Is there a gap in a qubit chain with the moves 010 ↔ 100 and 011 ↔ 101?

Each site of an infinite chain has the states |0⟩, |1⟩, and H = Σhᵢ, where hᵢ acts on 3 consecutive sites as P₁ + P₂ + 2P₃, with orthogonal projectors on
P₁: 3|010⟩ − 2|100⟩
P₂: 3|011⟩ − 2|101⟩
P₃: |110⟩
Bound Δ, the infimum of the positive spectrum over all finite defects and domain walls between zero-energy states.

All bounds are rounded outwards (lower ones down, upper ones up). The percentage width comes from the printed bounds, as does the percentage after “at least”, which is rounded down.

The moves conserve the count N(1). Up to period 3, the repeating patterns on which no term acts are 0 and 1.

Upper bounds. H maps a finite defect in such patterns only to other shapes and positions of it, and any positive level among these is at least Δ (z is the Bloch phase per step, tried at ±1). A search of hundreds of defects for low levels gave these examples:
- …111 0 111… only hops, in steps of 1. On it 13H = 39 − 6z − 6z⁻¹. At z = 1 this is 27/13.
- …000 1 000… only hops, in steps of 1. On it 13H = 13 − 6z − 6z⁻¹. At z = 1 this is 1/13.

On 4 sites, h₁+h₂ splits the strings on which it acts into connected classes:
0010 0100 1000 (and 1 more with this spectrum): [[9,−6,0], [−6,13,−6], [0,−6,4]]/13, eigenvalues 0, 7/13, 19/13
0110 1010 1100: [[35,−6,0], [−6,13,−6], [0,−6,30]]/13, characteristic polynomial 169x³ − 1014x² + 1823x − 870, eigenvalues 0.753, 2.41, 2.84
0111 1011 1101: [[9,−6,0], [−6,13,−6], [0,−6,30]]/13, characteristic polynomial 169x³ − 676x² + 705x − 162, eigenvalues 0.320, 1.21, 2.47
1110: 2

On 5 sites, h₁+h₂+h₃ has these classes:
00010 00100 01000 10000 (and 1 more with this spectrum): [[9,−6,0,0], [−6,13,−6,0], [0,−6,13,−6], [0,0,−6,4]]/13, characteristic polynomial x(x − 1)(169x² − 338x + 97), eigenvalues 0, (13 − 6√2)/13, 1, (13 + 6√2)/13
00110 01010 01100 10010 10100 11000: [[35,−6,0,0,0,0], [−6,22,−6,−6,0,0], [0,−6,39,0,−6,0], [0,−6,0,13,−6,0], [0,0,−6,−6,17,−6], [0,0,0,0,−6,30]]/13, characteristic polynomial (169x² − 845x + 942)(169x⁴ − 1183x³ + 2801x² − 2513x + 654), eigenvalues 0.434, 1.28, (65 − √457)/26, 2.46, …
00111 01011 01101 10011 10101 11001: [[9,−6,0,0,0,0], [−6,22,−6,−6,0,0], [0,−6,39,0,−6,0], [0,−6,0,13,−6,0], [0,0,−6,−6,17,−6], [0,0,0,0,−6,30]]/13, eigenvalues 0.338, 0.637, 1.36, 1.91, …
01110 10110 11010 11100: [[35,−6,0,0], [−6,39,−6,0], [0,−6,39,−6], [0,0,−6,30]]/13, characteristic polynomial (x − 2)(x − 3)(169x² − 1014x + 1449), eigenvalues 2, (39 − 6√2)/13, 3, (39 + 6√2)/13
01111 10111 11011 11101: [[9,−6,0,0], [−6,13,−6,0], [0,−6,39,−6], [0,0,−6,30]]/13, characteristic polynomial 169x⁴ − 1183x³ + 2697x² − 2241x + 486, eigenvalues 0.330, 1.25, 2.12, 3.31
11110: 2

A short certificate, checked exactly, is M = 0.35{h₁,h₂} + 0.65{h₂,h₃} + {h₁,h₃} + ΣᵢΣ_P aᵢ(P) g(P) Pᵢ ≥ 0, where h = Σg(P) P:
projector | g | a₁, a₂, a₃ | g − Σa
P₁ | 1 | 0.15, 0.45, 0.33 | 0.07
P₂ | 1 | 0.2, 0.35, 0.38 | 0.07
P₃ | 2 | 0.5, 1.2, 0.23 | 0.07
The anticommutators have total weight 1 at each distance up to 2, as in H², and farther terms commute and have products ≥ 0. So the translates of M add up to at most H² − 0.07H, and Δ ≥ 0.07.

Lower bounds. Let εₘ be the least nonzero level of m consecutive terms with open ends. Terms more than 2 apart commute, so their products are ≥ 0, and ‖h‖ ≤ 2. Squaring the block and adding its translates, as Knabe did, then gives Δ ≥ (mεₘ − 2² × 2)/(m − 2), which no length below makes positive. More flexibly, a semidefinite program makes Σᵢⱼhᵢhⱼ/(m − |i − j|) − γΣhᵢ/m + Y⊗1 − 1⊗Y ≥ 0 on the block, where Y acts on the excited states of m − 1 terms, within each class of strings that they connect. Over all translates Y cancels and only distant products are missing, so H² ≥ γH and Δ ≥ γ.
m | largest matrix | εₘ ≥ | in the class of | unknowns in Y | γ | seconds
3 | 6 | 0.3295 | 01111 | 19 | 0.0769230 | 0.05
4 | 10 | 0.2532 | 000010 | – | not run | 0.01
5 | 20 | 0.2005 | 0000010 | – | not run | 0.01
6 | 35 | 0.1683 | 00000010 | – | not run | 0.02
7 | 70 | 0.1471 | 000000010 | – | not run | 0.04
8 | 126 | 0.1325 | 0000000010 | – | not run | 0.1
9 | 252 | 0.1221 | 00000000010 | – | not run | 0.3

What mattered at m = 3. Each version of that inequality is limited by a worst block state (uncertified), whose products at distance 0, 1, … add up to about the best γ, in units of its energy. With Y = 0 it has 12, 49, 39% of its energy on successive terms, whereas Y forces equal shares.
version | % of its energy in the leading parts of h | products by distance | γ
Y = 0 | P₂: 49, P₁: 27, P₃: 24 | 1.245, −1.341, 0.040 | none
full | P₁: 100 | 1.0000, −0.9231, ≈0 | 0.0769230

So 0.0769230 ≤ Δ ≤ 1/13, a width of under 0.001% of the upper bound. The level ε₉ exceeds Δ by at least 58%.